Positive kernels for the spin-½ chain with Heisenberg couplings 4/(r + 1)² and short-range Heisenberg bonds

Each site n ∈ ℤ has a spin Sₙ of length ½ (ħ = 1), and

H = Σₙ Σᵣ J(r) Sₙ·Sₙ₊ᵣ + Σₙ [0.5 Sₙ·Sₙ₊₁],

with J(r) = 4/(r + 1)² for every r ≥ 1. Bound the ground-state energy per site, e, with no cut-off on the range.

Bounds are rounded outwards (lower ones down, upper ones up), and each term of a lower bound, such as the self-energy, is rounded down. Gaps and percentages come from the printed numbers.

For a block of ℓ adjacent spins with total spin T, let Q(ℓ) = T² ≥ 0. Summed over positions, it holds each pair at distance r < ℓ with weight 2(ℓ − r), and each Sₙ² with weight ℓ. Since J = 1, 4/9, 1/4, 4/25, 1/9, 4/49, … is convex, the numbers a(ℓ) = [J(ℓ − 1) − 2J(ℓ) + J(ℓ + 1)]/2 are positive: a(4) = 37/1800, a(5) ≈ 0.00971, a(6) ≈ 0.00517, a(7) ≈ 0.00301, …. Per site, the sum of a(ℓ)Q(ℓ) over ℓ ≥ 4 is ½G(0) Sₙ² + Σᵣ G(r) Sₙ·Sₙ₊ᵣ, where G equals J for r ≥ 3 and continues inwards along a straight line, G(2) = 17/50, G(1) = 43/100 and G(0) = 13/25. G is called a positive kernel because this operator is nonnegative. Odd blocks have half-integer spin and Q ≥ 3/4, so it is even at least (3/4)[a(5) + a(7) + …] ≥ 0.0115.

Taking that operator out of H leaves J − G = 57/100 at r = 1 and 47/450 at r = 2, the short-range terms, and the self-energy −(13/50) Sₙ² = −39/200. Apart from that constant, this is the sum of the translates of

K = (107/200) (S₁·S₂ + S₂·S₃) + (47/450) S₁·S₃,

and so at least K's lowest level per site. The sectors of K begin at −229/450 ≈ −0.5089 for total spin ½ (2 multiplets) and 1057/3600 ≈ 0.294 for 3/2 (1). So e ≥ −0.5089 − 0.195 + 0.0115 = −0.6924.

A matrix-product state of bond dimension 24, with blocks of over 49 spins bounded piecewise by Cauchy–Schwarz, gives e ≤ −0.612. It has ⟨Q(4)⟩ = 0.76, ⟨Q(5)⟩ = 0.87, ⟨Q(6)⟩ = 0.83, ⟨Q(7)⟩ = 0.91 and ⟨Q(12)⟩ = 0.95. Its Σ a(ℓ)[⟨Q(ℓ)⟩ − min Q(ℓ)] over 4 ≤ ℓ ≤ 49 is 0.026, which is 32% of the gap from −0.612 down to −0.6924.

Using only blocks with ℓ ≥ 6 gives G(0), …, G(4) ≈ 0.2585, 0.2290, 0.1995, 0.1701, 0.1406, so J − G ≈ 0.7710, 0.2449, 0.0799, 0.0194. Sharing each remaining term unevenly among its copies on five spins gives

K = 0.25 S₁·S₂ + 0.3855 S₂·S₃ + 0.3855 S₃·S₄ + 0.25 S₄·S₅ + 0.1 S₁·S₃ + 0.0449 S₂·S₄ + 0.1 S₃·S₅ + 0.03995 S₁·S₄ + 0.03995 S₂·S₅ + 0.0194 S₁·S₅.

The sectors of K begin at −0.5578 for total spin ½, −0.292 for 3/2 and 0.4038 for 5/2. So e ≥ −0.5578 − 0.0970 (self-energy) + 0.0042 (odd blocks) − 0.0001 (rounding of the couplings) = −0.6507.

Below, couplings that fit in a cluster are bounded by minimizing over density matrices with equal left and right marginals. The longer ones are each set to their least value, −0.75 J(r), or absorbed in a kernel that equals J at those distances. It is the straight line, or an optimized one that may hold any squares of weighted sums of 25 adjacent spins and reweight the odd blocks. A gap is the distance to −0.612 as a fraction of |e| ≈ 0.612.

spins | ΣJ beyond the cluster | bond by bond | gap | straight line | gap | optimized | gap | its time
3 | 1.1 | −1.491 | 144% | −0.6924 | 13% | −0.690 | 13% | 0.1 s
4 | 0.89 | −1.428 | 133% | −0.6924 | 13% | −0.690 | 13% | 0.1 s
5 | 0.73 | −1.178 | 92% | −0.6503 | 6.3% | −0.649 | 6.0% | 0.1 s
6 | 0.61 | −1.146 | 87% | −0.6503 | 6.3% | −0.649 | 6.0% | 0.2 s
7 | 0.53 | −1.026 | 68% | −0.635 | 3.8% | −0.634 | 3.6% | 0.5 s
8 | 0.47 | −1.008 | 65% | −0.635 | 3.8% | −0.634 | 3.6% | 0.3 s
9 | 0.42 | −0.938 | 53% | −0.627 | 2.5% | −0.627 | 2.5% | 0.7 s
10 | 0.38 | −0.926 | 51% | −0.627 | 2.5% | −0.627 | 2.5% | 6 s

Altogether −0.627 ≤ e ≤ −0.612. The lower bound comes from the table's optimized entry for ten spins, by a separate certificate that is not printed. On ten spins the optimized kernel leaves a gap of 0.015, 21 times smaller than the 0.314 from bounding far bonds one by one. The kernels there, and the uncertified means of Sₙ·Sₙ₊ᵣ, are:

r | J | straight-line G | optimized G | mean with the optimized G | in the trial state
0 | – | 0.086 | 0.096 | – | –
1 | 1.0 | 0.081 | 0.094 | −0.451 | −0.442
2 | 0.44 | 0.075 | 0.090 | 0.180 | 0.170
3 | 0.25 | 0.070 | 0.085 | −0.158 | −0.134
4 | 0.16 | 0.065 | 0.078 | 0.117 | 0.089
5 | 0.11 | 0.059 | 0.070 | −0.126 | −0.078
6 | 0.082 | 0.054 | 0.062 | 0.117 | 0.060
7 | 0.063 | 0.049 | 0.054 | −0.158 | −0.054
8 | 0.049 | 0.044 | 0.047 | 0.180 | 0.045
9 | 0.040 | 0.038 | 0.039 | −0.451 | −0.042